# Selected configuration interaction with a rigorous bound on everything left out: 8 electrons in 6 orbitals of the molecule CC(Cl)=NS

The molecule C₂H₄ClNS (SMILES CC(Cl)=NS, with its heavy atoms numbered from the left). Its heavy atoms lie in the xy plane. Bond lengths in Å: C2–Cl 1.76; C1–H7 1.09. We keep 8 electrons in 6 localized RHF/6-31G orbitals, and freeze the other 48. Filled in the mean field: 1 = σ(C2–Cl), 2 = σ(C1–H7), 3 = p(Cl), 4 = pz(Cl). Empty: 5 = σ*(C2–Cl), 6 = σ*(C1–H7). The exchange integrals (pq|pq) listed below are rounded up, to keep the repulsion positive.

H = Σ h_pq E_pq + ½ Σ (pq|rs) (E_pq E_rs − δ_qr E_ps), where E_pq = a†_p↑ a_q↑ + a†_p↓ a_q↓. It is defined by these rounded integrals, in units of 10 millihartree, with h_pq = h_qp and (pq|rs) = (qp|rs) = (rs|pq). Any others are zero.
h11 = −351, h22 = −242, h33 = −307, h44 = −305, h55 = −257, h66 = −155, h12 = 5, h13 = −1, h15 = 22, h16 = −5, h23 = 2, h25 = 5, h26 = −14, h36 = −3, h56 = 8
(11|11) = 61, (11|22) = 21, (11|33) = 43, (11|44) = 43, (11|55) = 54, (11|66) = 21, (22|22) = 68, (22|33) = 16, (22|44) = 16, (22|55) = 22, (22|66) = 63, (33|33) = 53, (33|44) = 46, (33|55) = 39, (33|66) = 16, (44|44) = 52, (44|55) = 38, (44|66) = 16, (55|55) = 54, (55|66) = 22, (66|66) = 64
(12|12) = 1, (13|13) = 4, (14|14) = 4, (15|15) = 14, (16|16) = 1, (23|23) = 1, (25|25) = 1, (26|26) = 16, (34|34) = 3, (35|35) = 2, (36|36) = 1, (45|45) = 2, (56|56) = 1
(11|12) = −1, (11|15) = 1, (11|16) = 2, (11|25) = −2, (11|26) = 3, (11|36) = 1, (22|13) = 1, (22|15) = 4, (22|16) = −2, (22|23) = 1, (22|25) = 3, (22|36) = −1, (22|56) = 1, (33|15) = −9, (33|16) = 1, (33|25) = −1, (33|26) = 2, (33|36) = 1, (33|56) = −1, (44|15) = −8, (44|16) = 1, (44|25) = −1, (44|26) = 2, (44|36) = 1, (44|56) = −1, (55|12) = −1, (55|15) = 6, (55|16) = 1, (55|25) = −2, (55|26) = 3, (55|36) = 1, (66|13) = 1, (66|15) = 4, (66|16) = −2, (66|23) = 1, (66|25) = 3, (66|26) = −2, (66|36) = −1, (66|56) = 1
(12|15) = −1, (12|26) = −1, (13|35) = −2, (14|45) = −2, (15|26) = 1, (15|36) = −1, (15|56) = 1, (26|56) = 1

Proved bounds are rounded outwards, and the gaps between them come from the printed numbers. Means, estimates and other approximate numbers below are rounded one at a time, so a list of them can miss its exact total in the last digit, and one that shows as zero may just be small.

Let E be the lowest energy of 8 electrons with total spin 0. Diagonalizing H among a few configurations gives an upper bound, and second-order perturbation theory estimates what the others add. The aim is to turn that estimate into a lower bound, without using any matrix element between two of the others. Write n1 = E_11, T12 = E_12 + E_21 and so on.

## A cheap bound that depends only on the occupations

Let δn = n − (2, 2, 2, 2, 0, 0), and let X_pq be δn_p for p = q and T_pq for p < q. Let W = ½ Σ (pq|rs) X_pq X_rs, summed over p ≤ q and r ≤ s. Then H − W is a one-electron operator, which is h plus the mean field's Hartree potential, less its Hartree energy and the self-interaction ½ Σ (pr|rq) E_pq:
H − W = −1499 − 57.5 δn1 − 43.5 δn2 − 23 δn3 − 21.5 δn4 + 12 δn5 + 35.5 δn6 + 3.5 T12 + T13 − 3.5 T15 − T16 + 3.5 T23 + 2.5 T25 + T26 + T36 + 5.5 T56
Completing the square on each T in W leaves a screened repulsion between the δn alone. Rounded, with its diagonal lowered until an exact Cholesky factorization shows that W − W′ is a sum of squares, it is
W′ = 24.5 δn1² + 24.5 δn2² + 21 δn3² + 21 δn4² + 20.5 δn5² + 22.5 δn6² + 32 δn1 δn2 + 38 δn1 δn3 + 38 δn1 δn4 + 45 δn1 δn5 + 32 δn1 δn6 + 24 δn2 δn3 + 24 δn2 δn4 + 30 δn2 δn5 + 46 δn2 δn6 + 38 δn3 δn4 + 38 δn3 δn5 + 25 δn3 δn6 + 37 δn4 δn5 + 25 δn4 δn6 + 30 δn5 δn6
Squaring a_p ± a_q and its adjoint shows that ±T_pq is at most n_p + n_q, at most 4 − n_p − n_q, and so at most 2. Bound each T in H − W by the first of these if the mean field puts fewer than two electrons in p and q, by the second if it puts more, and otherwise by 2. Then H ≥ M, where
M = −1517 − 53 δn1 − 36.5 δn2 − 18.5 δn3 − 21.5 δn4 + 6.5 δn5 + 30 δn6 + W′

From here on, write the occupations in a row, and measure energies from that of the mean-field determinant 222200, which is −1462. M is −55 there, so it is a poor bound by itself. But it is positive for most occupations, and only three of the 90 ways to occupy the orbitals with this spin have M ≤ 0:
222200: −55, 222110: −22.5, 221210: −26.5

## Completing the square on the coupling

Let P project on some chosen occupations, with all their spin couplings, and Q on the rest. Take an energy L below the M of all the rest, and let D = Q (M − L) Q and C = Q H P. Then
H − L = (D + C)† D⁻¹ (D + C) + Q (H − M) Q + [P (H − L) P − C† D⁻¹ C].
The first two terms are nonnegative, so E ≥ L whenever the small matrix in brackets is. That matrix is second-order perturbation theory, with M in its denominators in place of the true energies. In each round below, the matrix in brackets was checked to be positive in exact arithmetic, and the upper bound, which is the lowest eigenvalue of PHP rounded up, was checked too. We stop if the two bounds differ by less than 1 millihartree plus 12% of the upper bound's size. Start with P as the occupations just listed.

## Round 1

P has three states. The upper bound is 0.00, and the highest L that works is −6.75. The lowest eigenvector x of the matrix in brackets has its main weights of about 1.00 on 222200.
For the main occupations outside P, the table shows the length v of the part of Hx that has them, the mean energy H̄ of that part, and how much it lowers the energy of x in perturbation theory and in the bound. The table has up to ten of them, those for which its last column is largest.

| occupations | v | H̄ | M | v²/(H̄ − L) | v²/(M − L) |
| --- | --- | --- | --- | --- | --- |
| 222020 | 2.00 | 118.0 | 19 | 0.03 | 0.16 |
| 220220 | 2.00 | 119.0 | 9 | 0.03 | 0.25 |
| 212210 | 1.46 | 80.0 | 3 | 0.02 | 0.22 |
| 202220 | 1.00 | 236.0 | 91 | 0.00 | 0.01 |
| 202202 | 16.00 | 170.0 | 82 | 1.45 | 2.88 |
| 122210 | 1.43 | 89.0 | 4.5 | 0.02 | 0.18 |
| 122201 | 2.83 | 125.0 | 43 | 0.06 | 0.16 |
| 121211 | 2.05 | 189.9 | 69.5 | 0.02 | 0.06 |
| 112211 | 2.00 | 187.0 | 72 | 0.02 | 0.05 |
| 022220 | 14.00 | 157.0 | 64 | 1.20 | 2.77 |

Summed over everything outside P, with unrounded values, the energy of x is lowered by about 2.87 in perturbation theory and by 6.76 in the bound.
In the table, the difference is largest for 202202 and 022220, so move those into P.

## Round 2

P has five states. The upper bound is −2.70, and the highest L that works is −3.68. The lowest eigenvector x of the matrix in brackets has its main weights of about 0.99 on 222200.

| occupations | v | H̄ | M | v²/(H̄ − L) | v²/(M − L) |
| --- | --- | --- | --- | --- | --- |
| 222020 | 1.68 | 118.0 | 19 | 0.02 | 0.12 |
| 220220 | 1.68 | 119.0 | 9 | 0.02 | 0.22 |
| 220202 | 0.90 | 277.0 | 116 | 0.00 | 0.01 |
| 212210 | 1.22 | 80.0 | 3 | 0.02 | 0.22 |
| 202220 | 0.82 | 236.0 | 91 | 0.00 | 0.01 |
| 122210 | 0.78 | 89.0 | 4.5 | 0.01 | 0.07 |
| 122201 | 3.05 | 125.0 | 43 | 0.07 | 0.20 |
| 121211 | 1.89 | 189.9 | 69.5 | 0.02 | 0.05 |
| 112211 | 1.65 | 187.0 | 72 | 0.01 | 0.04 |
| 002222 | 2.51 | 327.0 | 201 | 0.02 | 0.03 |

Summed over everything outside P, with unrounded values, the energy of x is lowered by about 0.21 in perturbation theory and by 1.00 in the bound.
In the table, the difference is largest for 222020, 220220, 212210, 122210 and 122201, so move those into P.

## Round 3

P has ten states. The upper bound is −2.84, and the highest L that works is −3.01. The lowest eigenvector x of the matrix in brackets has its main weights of about 0.98 on 222200.

Summed over everything outside P, with unrounded values, the energy of x is lowered by about 0.07 in perturbation theory and by 0.15 in the bound.
The two bounds are now close, so stop here.

## Result

So −1465.01 ≤ E ≤ −1464.84 is proved for this Hamiltonian. The window is 0.17 wide (about 1.7 millihartree), against the 2.84 by which the upper bound lies below the mean-field determinant. Diagonalizing in floating point gives E ≈ −1464.92, which isn't part of the proof.

# The same method for 5 electrons in 5 orbitals of the radical C[As]C with its C1–As–C3–H7 dihedral at 30°

The radical C₂H₆As (SMILES C[As]C, with its heavy atoms numbered from the left), turned about its As–C3 bond so that the dihedral C1–As–C3–H7 is 30° (from 60°). Bond lengths in Å: As–C3 1.98; C3–H9 1.09. We keep 5 electrons in 5 localized ROHF/def2-SVP orbitals of the doublet, and freeze the other 46. Filled in the mean field: 1 = σ(C3–H9), 2 = σ(As–C3). Half filled: 3 = p(As). Empty: 4 = σ*(As–C3), 5 = σ*(C3–H9). The exchange integrals (pq|pq) listed below are rounded up, to keep the repulsion positive.

H = Σ h_pq E_pq + ½ Σ (pq|rs) (E_pq E_rs − δ_qr E_ps), where E_pq = a†_p↑ a_q↑ + a†_p↓ a_q↓. It is defined by these rounded integrals, in millihartree, with h_pq = h_qp and (pq|rs) = (qp|rs) = (rs|pq). Any others are zero.
h11 = −2311, h22 = −2226, h33 = −1358, h44 = −1485, h55 = −1454, h12 = −148, h13 = 28, h14 = 46, h15 = −170, h23 = −22, h24 = 230, h25 = −45, h34 = −11, h35 = −29, h45 = 34
(11|11) = 680, (11|22) = 387, (11|33) = 217, (11|44) = 349, (11|55) = 624, (22|22) = 573, (22|33) = 317, (22|44) = 467, (22|55) = 393, (33|33) = 382, (33|44) = 317, (33|55) = 215, (44|44) = 430, (44|55) = 357, (55|55) = 626
(12|12) = 19, (13|13) = 9, (14|14) = 16, (15|15) = 150, (23|23) = 15, (24|24) = 113, (25|25) = 19, (34|34) = 19, (35|35) = 5, (45|45) = 18
(11|12) = 23, (11|13) = −48, (11|14) = −4, (11|15) = −1, (11|23) = 11, (11|24) = −107, (11|25) = 23, (11|34) = 5, (11|35) = 21, (11|45) = −6, (22|12) = 20, (22|13) = 5, (22|14) = −20, (22|15) = 84, (22|24) = −71, (22|25) = 5, (22|35) = 1, (22|45) = −1, (33|12) = 4, (33|13) = 17, (33|14) = −11, (33|15) = 16, (33|23) = −1, (33|24) = 50, (33|35) = −11, (33|45) = −1, (44|12) = 13, (44|13) = 3, (44|14) = −14, (44|15) = 77, (44|24) = −49, (44|25) = 2, (44|35) = −4, (44|45) = 3, (55|12) = 15, (55|13) = −42, (55|15) = −3, (55|23) = 8, (55|24) = −116, (55|25) = 15, (55|34) = 3, (55|35) = 21
(12|14) = −14, (12|15) = 7, (12|23) = 7, (12|24) = −8, (12|25) = 15, (12|34) = 6, (12|45) = −14, (13|14) = −2, (13|15) = 9, (13|23) = −2, (13|24) = 14, (13|25) = −2, (13|34) = −1, (13|35) = −4, (14|15) = −5, (14|25) = −12, (14|34) = 1, (14|35) = 1, (14|45) = 13, (15|23) = −4, (15|24) = −45, (15|25) = −5, (15|34) = −2, (15|35) = −17, (15|45) = 6, (23|25) = 6, (23|34) = 15, (23|45) = −3, (24|25) = −1, (24|35) = −4, (24|45) = −3, (25|34) = 3, (25|35) = 1, (25|45) = −16, (34|45) = −2, (35|45) = −1

Let E be the lowest energy of 5 electrons with total spin 1/2.

## A cheap bound that depends only on the occupations

Let δn = n − (2, 2, 1, 0, 0), and let X_pq be δn_p for p = q and T_pq for p < q. Let W = ½ Σ (pq|rs) X_pq X_rs, summed over p ≤ q and r ≤ s. Then H − W is a one-electron operator, which is h plus the mean field's Hartree potential, less its Hartree energy and the self-interaction ½ Σ (pr|rq) E_pq:
H − W = −6947 − 397 δn1 − 358.5 δn2 − 123 δn3 + 166 δn4 + 386 δn5 − 76 T12 − 21 T13 − 2.5 T14 + 2 T15 − T23 − 8.5 T24 − T25 + 0.5 T34 − 7.5 T35 + 20.5 T45
Completing the square on each T in W leaves a screened repulsion between the δn alone. Rounded, with its diagonal lowered until an exact Cholesky factorization shows that W − W′ is a sum of squares, it is
W′ = 179.5 δn1² + 199.5 δn2² + 164 δn3² + 172 δn4² + 186.5 δn5² + 350 δn1 δn2 + 304 δn1 δn3 + 317 δn1 δn4 + 348 δn1 δn5 + 316 δn2 δn3 + 353 δn2 δn4 + 333 δn2 δn5 + 308 δn3 δn4 + 302 δn3 δn5 + 316 δn4 δn5
Squaring a_p ± a_q and its adjoint shows that ±T_pq is at most n_p + n_q, at most 4 − n_p − n_q, and so at most 2. Bound each T in H − W by the first of these if the mean field puts fewer than two electrons in p and q, by the second if it puts more, and otherwise by 2. Then H ≥ M, where
M = −7005 − 300 δn1 − 281.5 δn2 − 109 δn3 + 145 δn4 + 358 δn5 + W′

From here on, write the occupations in a row, and measure energies from that of the mean-field determinant 22100, which is −6625. M is −380 there, so it is a poor bound by itself. But it is positive for most occupations, and only four of the 51 ways to occupy the orbitals with this spin have M ≤ 0:
22100: −380, 22010: −98, 21200: −160, 12200: −149.5

## Completing the square on the coupling

In each round below, the matrix in brackets was checked to be positive in exact arithmetic, and the upper bound, which is the lowest eigenvalue of PHP rounded up, was checked too. Start with P as the occupations just listed.

## Round 1

P has four states. The upper bound is 0.0, and the highest L that works is −56.0. The lowest eigenvector x of the matrix in brackets has its main weights of about 1.00 on 22100.

| occupations | v | H̄ | M | v²/(H̄ − L) | v²/(M − L) |
| --- | --- | --- | --- | --- | --- |
| 21110 | 18.4 | 485 | 65 | 0.6 | 2.8 |
| 21011 | 8.6 | 1331 | 571.5 | 0.1 | 0.1 |
| 20120 | 113.0 | 1189 | 547 | 10.3 | 21.2 |
| 20102 | 19.0 | 2089 | 1111 | 0.2 | 0.3 |
| 12002 | 16.9 | 1540 | 838.5 | 0.2 | 0.3 |
| 11210 | 23.8 | 1227 | 320.5 | 0.4 | 1.5 |
| 11111 | 80.8 | 1608 | 757 | 3.9 | 8.0 |
| 02201 | 9.4 | 1388 | 535.5 | 0.1 | 0.1 |
| 02120 | 16.0 | 1724 | 648 | 0.1 | 0.4 |
| 02102 | 149.6 | 1684 | 1008 | 12.9 | 21.0 |

Summed over everything outside P, with unrounded values, the energy of x is lowered by about 28.9 in perturbation theory and by 56.2 in the bound.
In the table, the difference is largest for 20120, 11111 and 02102, so move those into P.

## Round 2

P has eleven states. The upper bound is −26.6, and the highest L that works is −34.3. The lowest eigenvector x of the matrix in brackets has its main weights of about 0.98 on 22100.

| occupations | v | H̄ | M | v²/(H̄ − L) | v²/(M − L) |
| --- | --- | --- | --- | --- | --- |
| 21110 | 20.1 | 481 | 65 | 0.8 | 4.1 |
| 20102 | 16.5 | 2089 | 1111 | 0.1 | 0.2 |
| 12101 | 6.0 | 678 | 296 | 0.1 | 0.1 |
| 12002 | 20.0 | 1540 | 838.5 | 0.3 | 0.5 |
| 11210 | 21.7 | 1227 | 320.5 | 0.4 | 1.3 |
| 11120 | 11.1 | 1236 | 568.5 | 0.1 | 0.2 |
| 11102 | 16.3 | 1666 | 1030.5 | 0.2 | 0.2 |
| 02201 | 11.7 | 1388 | 535.5 | 0.1 | 0.2 |
| 02120 | 13.5 | 1724 | 648 | 0.1 | 0.3 |
| 00122 | 27.6 | 2877 | 1999 | 0.3 | 0.4 |

Summed over everything outside P, with unrounded values, the energy of x is lowered by about 2.5 in perturbation theory and by 7.9 in the bound.
In the table, the difference is largest for 21110 and 11210, so move those into P.

## Round 3

P has 15 states. The upper bound is −27.7, and the highest L that works is −30.5. The lowest eigenvector x of the matrix in brackets has its main weights of about 0.98 on 22100.

Summed over everything outside P, with unrounded values, the energy of x is lowered by about 1.4 in perturbation theory and by 2.9 in the bound.
The two bounds are now close, so stop here.

## Result

So −6655.5 ≤ E ≤ −6652.7 is proved for this Hamiltonian. The window is 2.8 millihartree wide, against the 27.7 by which the upper bound lies below the mean-field determinant. Diagonalizing in floating point gives E ≈ −6654.1, which isn't part of the proof.

# The same method for 6 electrons in 5 orbitals of [HS···CH₃···SH]⁻ with C 2.04 Å from S5 and 2.50 Å from S7

The reacting complex [HS···CH₃···SH]⁻, with C 2.04 Å from S5 and 2.50 Å from S7, in a straight line. Bond lengths in Å: C–H3 1.08. We keep 6 electrons in 5 delocalized RHF/cc-pVDZ orbitals, named by their main parts, and freeze the other 38. Filled in the mean field: 1 = σ(C–H3) + σ(C–S5), 2 = σ(C–H3) − σ(C–S5), 3 = p(S7). Empty: 4 = σ*(C–S5), 5 = σ*(C–H3). The exchange integrals (pq|pq) listed below are rounded up, to keep the repulsion positive.

H = Σ h_pq E_pq + ½ Σ (pq|rs) (E_pq E_rs − δ_qr E_ps), where E_pq = a†_p↑ a_q↑ + a†_p↓ a_q↓. It is defined by these rounded integrals, in millihartree, with h_pq = h_qp and (pq|rs) = (qp|rs) = (rs|pq). Any others are zero.
h11 = −2375, h22 = −1919, h33 = −1310, h44 = −1576, h55 = −1450, h12 = −89, h13 = 77, h14 = −110, h15 = −131, h23 = 42, h24 = 255, h25 = −19, h34 = 80, h35 = −1, h45 = −10
(11|11) = 630, (11|22) = 412, (11|33) = 219, (11|44) = 439, (11|55) = 597, (22|22) = 439, (22|33) = 206, (22|44) = 422, (22|55) = 377, (33|33) = 404, (33|44) = 228, (33|55) = 222, (44|44) = 489, (44|55) = 420, (55|55) = 634
(12|12) = 80, (13|13) = 11, (14|14) = 39, (15|15) = 128, (23|23) = 33, (24|24) = 96, (25|25) = 32, (34|34) = 30, (35|35) = 4, (45|45) = 24
(11|12) = 77, (11|13) = −52, (11|14) = 47, (11|15) = 24, (11|23) = −32, (11|24) = −89, (11|25) = −12, (11|34) = −35, (11|35) = 5, (11|45) = 15, (22|12) = −34, (22|13) = −4, (22|14) = 9, (22|15) = 42, (22|23) = −52, (22|24) = −16, (22|25) = 14, (22|34) = −49, (22|35) = −2, (22|45) = 3, (33|12) = 23, (33|13) = 5, (33|14) = 2, (33|15) = 9, (33|23) = 54, (33|24) = −21, (33|25) = 5, (33|34) = 56, (33|35) = −1, (33|45) = −9, (44|12) = −14, (44|13) = −14, (44|14) = 37, (44|15) = 92, (44|23) = −30, (44|24) = −79, (44|25) = 31, (44|34) = −42, (44|35) = −8, (44|45) = 1, (55|12) = 99, (55|13) = −52, (55|14) = 35, (55|15) = −6, (55|23) = −19, (55|24) = −107, (55|25) = −17, (55|34) = −25, (55|35) = 10
(12|13) = −20, (12|14) = −7, (12|15) = −21, (12|23) = 22, (12|24) = −42, (12|25) = −4, (12|34) = 16, (12|35) = 6, (12|45) = −15, (13|14) = −9, (13|15) = 1, (13|24) = 17, (13|25) = 4, (13|34) = 1, (13|35) = −1, (13|45) = −2, (14|15) = 22, (14|23) = 2, (14|24) = −27, (14|25) = −6, (14|35) = −3, (14|45) = 20, (15|24) = −37, (15|25) = 52, (15|34) = −9, (15|35) = −20, (15|45) = −1, (23|24) = −22, (23|25) = 2, (23|34) = 26, (23|45) = −6, (24|25) = −15, (24|34) = −8, (24|35) = 2, (24|45) = 11, (25|34) = −3, (25|35) = −8, (25|45) = −15, (34|45) = −4, (35|45) = −1

Let E be the lowest energy of 6 electrons with total spin 0.

## A cheap bound that depends only on the occupations

Let δn = n − (2, 2, 2, 0, 0), and let X_pq be δn_p for p = q and T_pq for p < q. Let W = ½ Σ (pq|rs) X_pq X_rs, summed over p ≤ q and r ≤ s. Then H − W is a one-electron operator, which is h plus the mean field's Hartree potential, less its Hartree energy and the self-interaction ½ Σ (pr|rq) E_pq:
H − W = −6964 − 297 δn1 − 145 δn2 + 107 δn3 + 263 δn4 + 531 δn5 + 9 T12 − 2.5 T13 − 15 T14 + 2.5 T15 − T23 + 48.5 T24 + 1.5 T25 + 33 T34 − T35 + 4 T45
Completing the square on each T in W leaves a screened repulsion between the δn alone. Rounded, with its diagonal lowered until an exact Cholesky factorization shows that W − W′ is a sum of squares, it is
W′ = 142.5 δn1² + 140 δn2² + 127.5 δn3² + 148.5 δn4² + 157 δn5² + 280 δn1 δn2 + 261 δn1 δn3 + 274 δn1 δn4 + 284 δn1 δn5 + 264 δn2 δn3 + 278 δn2 δn4 + 282 δn2 δn5 + 272 δn3 δn4 + 269 δn3 δn5 + 282 δn4 δn5
Squaring a_p ± a_q and its adjoint shows that ±T_pq is at most n_p + n_q, at most 4 − n_p − n_q, and so at most 2. Bound each T in H − W by the first of these if the mean field puts fewer than two electrons in p and q, by the second if it puts more, and otherwise by 2. Then H ≥ M, where
M = −7167 − 285.5 δn1 − 135 δn2 + 110.5 δn3 + 259 δn4 + 527 δn5 + W′

From here on, write the occupations in a row, and measure energies from that of the mean-field determinant 22200, which is −6635. M is −532 there, so it is a poor bound by itself. But it is positive for most occupations, and only five of the 45 ways to occupy the orbitals with this spin have M ≤ 0:
22200: −532, 22110: −379.5, 22101: −100, 22020: −219, 21210: −127.5

## Completing the square on the coupling

In each round below, the matrix in brackets was checked to be positive in exact arithmetic, and the upper bound, which is the lowest eigenvalue of PHP rounded up, was checked too. Start with P as the occupations just listed.

## Round 1

P has five states. The upper bound is −0.8, and the highest L that works is −67.0. The lowest eigenvector x of the matrix in brackets has its main weights of about 0.99 on 22200.

| occupations | v | H̄ | M | v²/(H̄ − L) | v²/(M − L) |
| --- | --- | --- | --- | --- | --- |
| 21120 | 26.3 | 885 | 36 | 0.7 | 6.7 |
| 20220 | 103.2 | 1020 | 298 | 9.8 | 29.2 |
| 20211 | 23.7 | 1342 | 551.5 | 0.4 | 0.9 |
| 20202 | 33.5 | 1899 | 852 | 0.6 | 1.2 |
| 12102 | 28.1 | 1588 | 750 | 0.5 | 1.0 |
| 11220 | 44.9 | 1199 | 459 | 1.6 | 3.8 |
| 11211 | 72.9 | 1576 | 706.5 | 3.2 | 6.9 |
| 11202 | 73.1 | 1825 | 1001 | 2.8 | 5.0 |
| 02220 | 38.3 | 1463 | 625 | 1.0 | 2.1 |
| 02202 | 127.1 | 1836 | 1155 | 8.5 | 13.2 |

Summed over everything outside P, with unrounded values, the energy of x is lowered by about 30.0 in perturbation theory and by 72.3 in the bound.
In the table, the difference is largest for 21120, 20220 and 02202, so move those into P.

## Round 2

P has eight states. The upper bound is −18.7, and the highest L that works is −38.9. The lowest eigenvector x of the matrix in brackets has its main weights of about 0.99 on 22200.

| occupations | v | H̄ | M | v²/(H̄ − L) | v²/(M − L) |
| --- | --- | --- | --- | --- | --- |
| 20211 | 19.5 | 1342 | 551.5 | 0.3 | 0.6 |
| 20202 | 24.8 | 1899 | 852 | 0.3 | 0.7 |
| 12210 | 4.4 | 650 | 29.5 | 0.0 | 0.3 |
| 12111 | 15.5 | 1332 | 448.5 | 0.2 | 0.5 |
| 12102 | 31.2 | 1588 | 750 | 0.6 | 1.2 |
| 11220 | 35.1 | 1199 | 459 | 1.0 | 2.5 |
| 11211 | 62.1 | 1572 | 706.5 | 2.4 | 5.2 |
| 11202 | 79.8 | 1825 | 1001 | 3.4 | 6.1 |
| 02220 | 29.1 | 1463 | 625 | 0.6 | 1.3 |
| 02211 | 31.0 | 1532 | 866.5 | 0.6 | 1.1 |

Summed over everything outside P, with unrounded values, the energy of x is lowered by about 9.7 in perturbation theory and by 20.3 in the bound.
In the table, the difference is largest for 12102, 11220, 11211, 11202 and 02220, so move those into P.

## Round 3

P has 14 states. The upper bound is −26.6, and the highest L that works is −31.8. The lowest eigenvector x of the matrix in brackets has its main weights of about 0.98 on 22200.

| occupations | v | H̄ | M | v²/(H̄ − L) | v²/(M − L) |
| --- | --- | --- | --- | --- | --- |
| 21201 | 4.8 | 822 | 145 | 0.0 | 0.1 |
| 21111 | 6.5 | 1233 | 296.5 | 0.0 | 0.1 |
| 21102 | 16.5 | 1724 | 604 | 0.2 | 0.4 |
| 20211 | 21.0 | 1342 | 551.5 | 0.3 | 0.8 |
| 20202 | 39.1 | 1899 | 852 | 0.8 | 1.7 |
| 12111 | 15.8 | 1333 | 448.5 | 0.2 | 0.5 |
| 12021 | 7.2 | 2090 | 609 | 0.0 | 0.1 |
| 10221 | 12.2 | 2030 | 1138 | 0.1 | 0.1 |
| 02211 | 27.8 | 1532 | 866.5 | 0.5 | 0.9 |
| 00222 | 25.3 | 2854 | 2009 | 0.2 | 0.3 |

Summed over everything outside P, with unrounded values, the energy of x is lowered by about 2.4 in perturbation theory and by 5.3 in the bound.
In the table, the difference is largest for 21102, 20211, 20202, 12111 and 02211, so move those into P.

## Round 4

P has 20 states. The upper bound is −28.5, and the highest L that works is −29.8. The lowest eigenvector x of the matrix in brackets has its main weights of about 0.98 on 22200.

Summed over everything outside P, with unrounded values, the energy of x is lowered by about 0.5 in perturbation theory and by 1.4 in the bound.
The two bounds are now close, so stop here.

## Result

So −6664.8 ≤ E ≤ −6663.5 is proved for this Hamiltonian. The window is 1.3 millihartree wide, against the 28.5 by which the upper bound lies below the mean-field determinant. Diagonalizing in floating point gives E ≈ −6664.0, which isn't part of the proof.

# The same method for 6 electrons in 5 orbitals of [HS···CH₃···SH]⁻ with C 2.22 Å from S5 and 2.22 Å from S7

The reacting complex [HS···CH₃···SH]⁻, with C 2.22 Å from S5 and 2.22 Å from S7, in a straight line. Bond lengths in Å: C–H3 1.08. We keep 6 electrons in 5 delocalized RHF/cc-pVDZ orbitals, named by their main parts, and freeze the other 38. Filled in the mean field: 1 = σ(C–H3), 2 = σ(C–S5) − σ(C–S7), 3 = σ(C–S5) + σ(C–S7). Empty: 4 = σ*(S5–C–S7), 5 = σ*(C–H3). The exchange integrals (pq|pq) listed below are rounded up, to keep the repulsion positive.

H = Σ h_pq E_pq + ½ Σ (pq|rs) (E_pq E_rs − δ_qr E_ps), where E_pq = a†_p↑ a_q↑ + a†_p↓ a_q↓. It is defined by these rounded integrals, in millihartree, with h_pq = h_qp and (pq|rs) = (qp|rs) = (rs|pq). Any others are zero.
h11 = −2449, h22 = −1889, h33 = −1571, h44 = −1647, h55 = −1516, h12 = −1, h13 = 129, h14 = −1, h15 = −138, h23 = 1, h24 = 304, h34 = 1, h35 = −3
(11|11) = 664, (11|22) = 346, (11|33) = 296, (11|44) = 433, (11|55) = 620, (22|22) = 364, (22|33) = 330, (22|44) = 378, (22|55) = 330, (33|33) = 326, (33|44) = 314, (33|55) = 279, (44|44) = 480, (44|55) = 425, (55|55) = 635
(12|12) = 32, (13|13) = 34, (14|14) = 30, (15|15) = 143, (23|23) = 134, (24|24) = 87, (25|25) = 9, (34|34) = 58, (35|35) = 13, (45|45) = 25
(11|12) = 1, (11|13) = −99, (11|14) = 1, (11|15) = 14, (11|23) = −1, (11|24) = −114, (11|34) = −1, (11|35) = 15, (22|13) = 4, (22|15) = 46, (22|24) = −37, (22|35) = −7, (33|13) = 11, (33|15) = 17, (33|24) = 10, (33|35) = −3, (44|13) = −24, (44|15) = 98, (44|24) = −107, (44|35) = −16, (55|12) = 1, (55|13) = −94, (55|14) = 1, (55|15) = −9, (55|24) = −116, (55|34) = −1, (55|35) = 22
(12|14) = −20, (12|23) = 48, (12|25) = 9, (12|34) = 28, (12|45) = −20, (13|15) = 7, (13|24) = 29, (13|35) = −6, (14|25) = −13, (14|34) = 2, (14|45) = 23, (15|24) = −46, (15|35) = −40, (15|45) = 1, (23|25) = 2, (23|34) = 80, (23|45) = −15, (24|35) = 5, (25|45) = −13, (34|45) = −10

Let E be the lowest energy of 6 electrons with total spin 0.

## A cheap bound that depends only on the occupations

Let δn = n − (2, 2, 2, 0, 0), and let X_pq be δn_p for p = q and T_pq for p < q. Let W = ½ Σ (pq|rs) X_pq X_rs, summed over p ≤ q and r ≤ s. Then H − W is a one-electron operator, which is h plus the mean field's Hartree potential, less its Hartree energy and the self-interaction ½ Σ (pr|rq) E_pq:
H − W = −7316 − 288.5 δn1 − 122 δn2 + 50.5 δn3 + 263 δn4 + 529.5 δn5 + 0.5 T12 + 0.5 T15 − T23 + 70.5 T24 − T34 − 2 T35
Completing the square on each T in W leaves a screened repulsion between the δn alone. Rounded, with its diagonal lowered until an exact Cholesky factorization shows that W − W′ is a sum of squares, it is
W′ = 160 δn1² + 159 δn2² + 152 δn3² + 159.5 δn4² + 156.5 δn5² + 313 δn1 δn2 + 304 δn1 δn3 + 298 δn1 δn4 + 294 δn1 δn5 + 312 δn2 δn3 + 307 δn2 δn4 + 297 δn2 δn5 + 304 δn3 δn4 + 291 δn3 δn5 + 295 δn4 δn5
Squaring a_p ± a_q and its adjoint shows that ±T_pq is at most n_p + n_q, at most 4 − n_p − n_q, and so at most 2. Bound each T in H − W by the first of these if the mean field puts fewer than two electrons in p and q, by the second if it puts more, and otherwise by 2. Then H ≥ M, where
M = −7464 − 288 δn1 − 120.5 δn2 + 51.5 δn3 + 263 δn4 + 529.5 δn5 + W′

From here on, write the occupations in a row, and measure energies from that of the mean-field determinant 22200, which is −6976. M is −488 there, so it is a poor bound by itself. But it is positive for most occupations, and only four of the 45 ways to occupy the orbitals with this spin have M ≤ 0:
22200: −488, 22110: −269, 22020: −35, 21210: −93

## Completing the square on the coupling

In each round below, the matrix in brackets was checked to be positive in exact arithmetic, and the upper bound, which is the lowest eigenvalue of PHP rounded up, was checked too. Start with P as the occupations just listed.

## Round 1

P has four states. The upper bound is −4.0, and the highest L that works is −52.0. The lowest eigenvector x of the matrix in brackets has its main weights of about 1.00 on 22200.

| occupations | v | H̄ | M | v²/(H̄ − L) | v²/(M − L) |
| --- | --- | --- | --- | --- | --- |
| 22002 | 12.1 | 1747 | 538 | 0.1 | 0.2 |
| 21111 | 9.6 | 1311 | 408.5 | 0.1 | 0.2 |
| 20220 | 87.4 | 1040 | 325 | 7.0 | 20.3 |
| 20202 | 10.0 | 1929 | 886 | 0.1 | 0.1 |
| 12102 | 56.4 | 1605 | 879.5 | 1.9 | 3.4 |
| 12021 | 6.8 | 1856 | 825 | 0.0 | 0.1 |
| 11211 | 85.5 | 1553 | 760 | 4.6 | 9.0 |
| 02220 | 27.2 | 1462 | 700 | 0.5 | 1.0 |
| 02202 | 142.7 | 1793 | 1237 | 11.0 | 15.8 |
| 01212 | 7.8 | 2354 | 1658 | 0.0 | 0.0 |

Summed over everything outside P, with unrounded values, the energy of x is lowered by about 25.3 in perturbation theory and by 50.2 in the bound.
In the table, the difference is largest for 20220, 11211 and 02202, so move those into P.

## Round 2

P has eight states. The upper bound is −24.8, and the highest L that works is −31.0. The lowest eigenvector x of the matrix in brackets has its main weights of about 0.98 on 22200.

| occupations | v | H̄ | M | v²/(H̄ − L) | v²/(M − L) |
| --- | --- | --- | --- | --- | --- |
| 22002 | 8.6 | 1747 | 538 | 0.0 | 0.1 |
| 21111 | 9.1 | 1348 | 408.5 | 0.1 | 0.2 |
| 20202 | 6.7 | 1929 | 886 | 0.0 | 0.0 |
| 12120 | 6.0 | 988 | 324.5 | 0.0 | 0.1 |
| 12102 | 60.2 | 1605 | 879.5 | 2.2 | 4.0 |
| 12021 | 16.8 | 1856 | 825 | 0.1 | 0.3 |
| 10221 | 12.5 | 2048 | 1191 | 0.1 | 0.1 |
| 02220 | 24.3 | 1462 | 700 | 0.4 | 0.8 |
| 02022 | 13.5 | 2641 | 1730 | 0.1 | 0.1 |
| 00222 | 21.6 | 2829 | 2102 | 0.2 | 0.2 |

Summed over everything outside P, with unrounded values, the energy of x is lowered by about 3.3 in perturbation theory and by 6.1 in the bound.
In the table, the difference is largest for 12102 and 02220, so move those into P.

## Round 3

P has ten states. The upper bound is −27.4, and the highest L that works is −29.2. The lowest eigenvector x of the matrix in brackets has its main weights of about 0.98 on 22200.

Summed over everything outside P, with unrounded values, the energy of x is lowered by about 0.8 in perturbation theory and by 1.8 in the bound.
The two bounds are now close, so stop here.

## Result

So −7005.2 ≤ E ≤ −7003.4 is proved for this Hamiltonian. The window is 1.8 millihartree wide, against the 27.4 by which the upper bound lies below the mean-field determinant. Diagonalizing in floating point gives E ≈ −7004.2, which isn't part of the proof.